Density-matrix conditions for the trivinylmethyl radical in the Hubbard model

The molecule is C₇H₉, with the SMILES [CH2]C=C(C=C)C=C. Its seven carbons, numbered in that order, have one π orbital each, and the six bonds are 1–2–3–4–5, 6–7 and 3–6. The Hamiltonian is H = −t Σ hᵢⱼ + U Σ nᵢ↑nᵢ↓, where hᵢⱼ = Σσ (c†ᵢσ cⱼσ + h.c.) hops along a bond. Here t = 1 and U = 4, so energies are in units of t.

We bound E₀, the lowest energy of this finite lattice model with seven π electrons and any spin, by minimizing ⟨H⟩ under conditions that every two-electron density matrix obeys. The dual solutions are verified in interval arithmetic.

Bounds are rounded outwards (lower ones down, upper ones up, after a tiny safety margin that can shift even round values). Gaps, gains and their percentages come from the printed numbers.

The Hückel levels are ±2, ±1 (twice) and 0, so seven free electrons leave an open shell, with one in the orbital at 0. The best determinant found gives E₀ ≤ −2.816 and a Lanczos vector of spin 1/2 over 1225 determinants gives E₀ ≤ −3.572, a correlation energy of 0.756.

Averaged over spin rotations and the six permutations of the atoms that preserve H, the one- and two-electron density matrices have 144 distinct entries, which fix ⟨H⟩ and are tied by ⟨Σnᵢ⟩ = 7 and ⟨c†c(Σnᵢ − 7)⟩ = 0. Condition D asks for ⟨A†A⟩ ≥ 0 for every combination A of products cc, which gives blocks of 28 singlet and 21 triplet pairs. Alone, it lets all 21 electron pairs take the ground state of two electrons with the one-body terms divided by 6. That energy is at least −0.5428 for a singlet and −0.5001 for a triplet, so E₀ ≥ 21×(−0.5428) = −11.3988. This puts 5.88 electrons in one orbital.

Q does the same for c†c†, and G for c†c less a constant, with 49 charge and 49 spin operators. T1 and T2 ask for ⟨A†A + AA†⟩ ≥ 0 with A made of ccc or of c†cc, in which three-electron terms cancel; T2 has 343 spin-½ and 147 spin-3/2 operators. Symmetry splits the blocks further.

conditions | largest block | seconds | E₀ ≥ | gap/correlation energy
DQ | 18 | 0.1 | −5.056 | 196%
DG | 29 | 0.3 | −3.854 | 37%
DQG | 29 | 0.4 | −3.822 | 33%
DQG + T1 | 60 | 0.9 | −3.647 | 9.9%
DQG + T2 terms within a bond | 29 | 0.5 | −3.822 | 33%
DQG + T2 terms on any two atoms | 77 | 0.8 | −3.659 | 12%
DQG + T1 + T2 | 185 | 6.5 | −3.613 | 5.4%
DQG at Sᶻ = ½, without the spin average | 57 | 2.1 | −3.712 | 19%

The optima found violate the missing conditions by these lowest eigenvalues, for A with a unit vector of coefficients over distinct products of spin orbitals.

optimum | Q (singlet, triplet) | G (charge, spin) | T1 (spin ½, 3/2) | T2 (spin ½, 3/2)
D | −2.1, −2.1 | −3.2, −15 | −2.3, −2.3 | −15, −15
DQ | imposed | −0.36, −0.38 | −0.13, −0.12 | −0.47, −0.44
DG | −0.052, −0.0072 | imposed | −0.071, −0.047 | −0.10, −0.067
DQG | imposed | imposed | −0.044, −0.039 | −0.058, −0.057
DQG + T1 | imposed | imposed | imposed | −0.0090, −0.019

A most violated T2 operator at the DQG optimum has 0.1%, 38.4% and 61.5% of its weight on one, two and three atoms. Of the 0.209 that T1 and T2 gain together, T1 alone brings 84% and T2 within bonds 0%. Taking one block out of DQG lowers its unrounded bound by 0.186 for G's spin block, 0.064 for G's charge block, 0.029 for D's singlets and 0.029 for Q's singlets, and by under 0.001 for D's triplets or Q's triplets. Some of the uncertified optimal moments compare with the symmetry-averaged trial state's as follows.

moment | DQ | DQG | all five | trial state
⟨n₁↑n₁↓⟩ | 0.050 | 0.064 | 0.068 | 0.069
⟨n₂↑n₂↓⟩ | 0.062 | 0.095 | 0.099 | 0.100
⟨n₃↑n₃↓⟩ | 0.056 | 0.097 | 0.111 | 0.112
⟨h₁₂⟩ | 1.415 | 1.200 | 1.210 | 1.226
⟨h₂₃⟩ | 0.794 | 0.840 | 0.811 | 0.789
⟨S₁·S₂⟩ | −1.013 | −0.507 | −0.486 | −0.495
⟨S₂·S₃⟩ | −0.391 | −0.248 | −0.229 | −0.213
natural occupation 3 | 1.822 | 1.701 | 1.684 | 1.689
natural occupation 4 | 1.000 | 1.000 | 1.000 | 1.000
natural occupation 5 | 0.178 | 0.299 | 0.315 | 0.311

As U varies, the first three rungs give these lower bounds.

U | best determinant | trial spin | E₀ ≤ | DQ | DG | DQG | last gap/correlation energy
−4 | −15.637 | 1/2 | −16.722 | −84.001 | −17.837 | −17.799 | 99%
1 | −6.328 | 1/2 | −6.464 | −6.800 | −6.510 | −6.500 | 26%
2 | −4.760 | 1/2 | −5.235 | −6.048 | −5.372 | −5.347 | 24%
4 | −2.816 | 1/2 | −3.572 | −5.056 | −3.854 | −3.822 | 33%
8 | −1.476 | 1/2 | −2.044 | −3.908 | −2.367 | −2.343 | 53%
16 | −0.747 | 1/2 | −1.065 | −2.755 | −1.302 | −1.295 | 72%